A two-electron InSb quantum dot in a magnetic field

Two electrons move in a continuous plane with ħω₀ = 5 meV of parabolic confinement and a perpendicular field of 1 T. InSb is modelled by one band with m* = 0.014, dielectric constant 16.8 and |g*| = 51, taking 1 hartree = 27211.4 meV and μ_B = 0.057884 meV/T as exact. Is the ground state a singlet or a triplet?

Bounds on ε, on energies and on the fields at which levels change order are rounded outwards (lower ones down, upper ones up). Percentages come from the printed bounds.

In meV, ½ħω_c = 0.057884 × 1/0.014 = 4.13457, ħω = √(5² + 4.13457²) = 6.48804, and the effective hartree is 27211.4 × 0.014/16.8² = 1.34977. So the relative motion is p² + r²/4 + λ/r with λ = √(1.34977/6.48804) = 0.456114. If λ/r raises its lowest level of angular momentum m by ε, the energy is 6.48804(2 + m + ε) − 4.13457m, less 51 × 0.057884 × 1 = 2.9521 for the triplets of odd m. Only m ≥ 0 can win.

In the free state, Bazley gives ε ≥ min(λ/⟨r⟩, 2), and first order ε ≤ λ⟨r⟩/(2m + 1). The tangent 1/r ≥ 3/2a − r²/2a³ leaves an oscillator.
m | ⟨r⟩ | Bazley | a | tangent | first order
0 | √(π/2) | 0.363 | 1.5 | 0.4561 + 1(√0.7297 − 1), so 0.310 | 0.572
1 | (3/2)√(π/2) | 0.242 | 2.1 | 0.3258 + 2(√0.9015 − 1), so 0.224 | 0.286
2 | (15/8)√(π/2) | 0.194 | 2.5 | 0.2737 + 3(√0.9416 − 1), so 0.184 | 0.215

Now let f be that state times n powers of r. Rayleigh–Ritz gives upper bounds, and the inner projection λ/r ≥ λ|g⟩⟨g|r|g⟩⁻¹⟨g|, on the functions g = (free Hamiltonian − energy)f, gives lower ones.
m | at λ = 0 | simple bounds | n = 8
0 | 12.976 | [15.331, 16.688] | [16.28263, 16.28264]
1 | 12.377 | [13.947, 14.234] | [14.18936, 14.18937]
2 | 17.683 | [18.941, 19.078] | [19.05909, 19.05910]
The tangent at a = 2.9 puts m = 3 above 18.125 even with the Zeeman term, and rises by about 2.2 for each further m. So the ground state is the m = 1 triplet, with the m = 0 singlet 2.09326 to 2.09328 meV higher. The simple bounds already decide among the listed m.

The first five m have these energies at other fields, where a higher m may lie lower.
B (T) | ħω | λ | m = 0 | m = 1 | m = 2 | m = 3 | m = 4
0 | √(25 + 0²) = 5.000 | 0.5196 | [12.861, 12.862] | [16.585, 16.586] | [21.206, 21.207] | [26.010, 26.011] | [30.885, 30.886]
0.25 | √(25 + 1.0336²) = 5.1057 | 0.5142 | [13.106, 13.107] | [15.148, 15.149] | [19.574, 19.575] | [22.710, 22.711] | [27.395, 27.396]
0.5 | √(25 + 2.0673²) = 5.4105 | 0.4995 | [13.811, 13.812] | [14.339, 14.340] | [18.762, 18.763] | [20.425, 20.426] | [25.115, 25.116]
1.5 | √(25 + 6.202²) = 7.966 | 0.4116 | [19.634, 19.635] | [15.281, 15.282] | [20.988, 20.989] | [18.075, 18.076] | [24.110, 24.111]
2 | √(25 + 8.269²) = 9.663 | 0.3737 | [23.439, 23.440] | [17.036, 17.037] | [23.797, 23.798] | [19.011, 19.012] | [26.136, 26.137]
3 | √(25 + 12.40²) = 13.37 | 0.3177 | [31.651, 31.652] | [21.480, 21.481] | [30.668, 30.669] | [22.457, 22.458] | [32.078, 32.079]

These selected pairs of levels provably change order:
m | n | between (T) | width/upper end | time
0 and 1 | 2 | 0.5913 and 0.6009 | 1.6% | 0.27 s
0 and 1 | 3 | 0.59354 and 0.59422 | 0.11% | 0.27 s
0 and 1 | 4 | 0.59366 and 0.59373 | 0.012% | 0.26 s
0 and 1 | 6 | 0.59367 and 0.59368 | 0.0017% | 0.29 s